Weighted clusters for a compass–Γ-type model on the dice lattice, K = (1, 1), Γ = 0.5

Spins 1/2 with Pauli matrices σ = (X, Y, Z) sit on the infinite dice lattice (the dual of the tiling 3.6.3.6). Its 2D cell has three sites (A, B1, B2), and B1(1,0) is B1 shifted by (1,0) cells. Each cell's six bonds form two symmetry classes:
class 1, K₁ = 1: x-bonds A–B1, A–B2 (making three-site paths)
class 2, K₂ = 1: y-bonds A–B1(1,0), A–B2(0,−1); z-bonds A–B1(0,1), A–B2(−1,0) (making one-dimensional strands)
H = Σ K σᵞᵢσᵞⱼ + Γ Σ (σᵅᵢσᵝⱼ + σᵝᵢσᵅⱼ) counts each bond once, with Γ = 0.5. Here γ is the bond's own axis, and α and β are the other two. Bound the ground-state energy per site, e.

Bounds are rounded outwards (lower ones down, upper ones up). Gaps and percentages come from the printed numbers.

Let k₁, k₂ be the means of ⟨σᵞσᵞ⟩ over each class and g₁, g₂ those of ⟨σᵅσᵝ + σᵝσᵅ⟩ over each class. Then e = (2/3)k₁ + (4/3)k₂ + (1/3)g₁ + (2/3)g₂. A symmetry that permutes the bonds' axes permutes X, Y and Z with them, by a rotation that includes time reversal if the permutation is odd. One bond is diagonal in Bell states, with levels −1, −1, 0, 2. Term by term, e ≥ −2 × 1 = −2.0000.

Any state bounds e from above. These repeat a unit along the given cell vectors, perhaps with commuting or disjoint gates on top, so that interval arithmetic can evaluate them on the infinite lattice.
optimized unit | repeated by | e ≤
three unentangled spins | (1,0) (0,1) | −1.3333
three spins with 6 commuting gates exp(−iθSᶻSᶻ), one a bond, in local axes | (1,0) (0,1) | −1.3568
one 15-site cluster | (2,−1) (1,−3) | −1.3515
one 15-site cluster joined by three 4-site and one 3-site gate | (2,−1) (1,−3) | −1.3578

For Anderson's cluster bound, spread one cell's total couplings, 2 for k₁, 4 for k₂, 1 for g₁ and 2 for g₂, over the matching terms in a cluster, to make an operator W. Averaged over its symmetry copies, ⟨W⟩ = 3e in the ground state, so e ≥ λ/3 for its lowest eigenvalue λ. The weights can be tuned, and other terms added with weights that cancel over equivalent places, since neither changes that average. These are five of 38 clusters tried with tuned weights, each the best trade-off of bound and simplicity in its size range, except IV, picked as a weaker contrast:
I, a class-2 bond with three of its seven neighbours: A, B1(1,0), B2, A(1,0), B1(0,1)
II, a class-2 bond with five of its seven neighbours: A, B1(1,0), B2(0,−1), A(1,−1), B2, A(1,0), B2(−1,0)
III, a class-1 bond with four of its seven neighbours and two further sites: A, B1, B2(−1,0), B2(0,−1), A(−1,0), A(0,−1), A(1,−1), A(−1,1)
IV, a class-2 square with four of its ten neighbours: A, B1(1,0), A(1,−1), B2(0,−1), B1, B2, B1(1,−1), B2(1,−1)
V, A with five of its six neighbours and four further sites: A, B1, B2(−1,0), B2(0,−1), B1(1,0), B1(0,1), A(1,−1), A(−1,1), A(−1,0), A(0,−1)

The table has certified lower bounds on e, with the number of free weights in brackets. The gap is from a row's best bound to the best trial state's energy, relative to that energy's magnitude, 1.3578.
cluster | sites | bonds by class | equal weights | tuned weights | added pair terms | added four-site terms | gap | seconds
I | 5 | 2+3 | −1.5308 | −1.4614 (6) | −1.4427 (52) | −1.4288 (127) | 5.2% | 0.5
II | 7 | 2+6 | −1.4627 | −1.4257 (12) | −1.3975 (106) | not run | 2.9% | 2
III | 8 | 3+6 | −1.4272 | −1.4126 (6) | −1.3992 (66) | not run | 3.0% | 3
IV | 8 | 4+4 | −1.5931 | none free | −1.4524 (9) | not run | 7.0% | 0.2
V | 10 | 3+10 | −1.4511 | −1.4017 (10) | not run | not run | 3.2% | 4
On II, tuned weights close 35% of the gap from −1.4627 and added pair terms 27%. The 7 sites of II beat the 8 of IV by 0.0549.

Number the sites of V from 1 to 10. Each row's terms share its weight evenly.
for | terms | equal weight | mean in a ground state of that W | tuned weight
k₁ | 1–2 | 2/3 | −0.943 | 1.04
k₁ | 3–9, 4–10 | 4/3 | −0.396 | 0.96
k₂ | 1–3, 1–4 | 0.8 | −0.106 | 1.25
k₂ | 1–5, 1–6 | 0.8 | −0.145 | 0.79
k₂ | 2–9, 2–10 | 0.8 | −0.157 | 0.96
k₂ | 3–8, 4–7 | 0.8 | −0.907 | 0.91
k₂ | 5–7, 6–8 | 0.8 | −0.985 | 0.09
g₁ | 1–2 | 1/3 | −0.006 | 0.47
g₁ | 3–9, 4–10 | 2/3 | −0.583 | 0.53
g₂ | 1–3, 1–4 | 0.4 | −0.798 | 0.43
g₂ | 1–5, 1–6 | 0.4 | −0.836 | 0.45
g₂ | 2–9, 2–10 | 0.4 | −0.748 | 0.55
g₂ | 3–8, 4–7 | 0.4 | −0.031 | 0.62
g₂ | 5–7, 6–8 | 0.4 | −0.003 | −0.05
Equal weights let k₂ be −0.985 on 5–7 but −0.106 on the equivalent 1–3. Tuning gives these two terms the weights 0.045 and 0.63, and both means become −0.466 in a mixture of the tuned W's lowest states. With these rounded weights, interval Cholesky factorization proves W ≥ −4.2052, so e ≥ −1.4018. The table's −1.4017 comes from a separate certificate, with the weights tuned to seven decimals.

The best lower bound is the table's entry for II with added pair terms, whose certificate isn't printed. So −1.3975 ≤ e ≤ −1.3578, which is 0.0245 to 0.0642 below the unentangled state's −1.3333. Diagonalizing 12 sites with periods (2,−2) (1,1) gives an uncertified −1.3605.
uncertified mean | optimum of cluster II | best trial state | difference × coefficient in e
k₁ | −0.4420 | −0.3742 | 0.0452
k₂ | −0.4412 | −0.3778 | 0.0845
g₁ | −0.5291 | −0.6090 | −0.0266
g₂ | −0.5073 | −0.6026 | −0.0635
The last column adds up to 0.0396, which differs from cluster II's gap of 0.0397 owing to rounding.

Retuning cluster III, without added terms, at other values of Γ gives these bounds, beside its uncertified means:
Γ | e ≥ | k₁ | k₂ | g₁ | g₂
−0.1 | −1.1425 | −0.60 | −0.54 | 0.13 | 0.09
0.1 | −1.1442 | −0.60 | −0.54 | −0.14 | −0.11
0.3 | −1.2427 | −0.49 | −0.53 | −0.40 | −0.33
0.7 | −1.6255 | −0.39 | −0.42 | −0.60 | −0.56
0.9 | −1.8693 | −0.35 | −0.36 | −0.65 | −0.64
1.3 | −2.4204 | −0.28 | −0.25 | −0.71 | −0.74
Used as a trial state at another Γ, the original ground state has energy e + ((2/3)g₁ + (4/3)g₂)(Γ − 0.5), which can't be below that row's bound. Since e ≤ −1.3578, Γ = 0.9 gives (2/3)g₁ + (4/3)g₂ ≥ (−1.8693 + 1.3578)/0.4 ≥ −1.279 and Γ = 0.3 gives (2/3)g₁ + (4/3)g₂ ≤ (−1.2427 + 1.3578)/(−0.2) ≤ −0.575.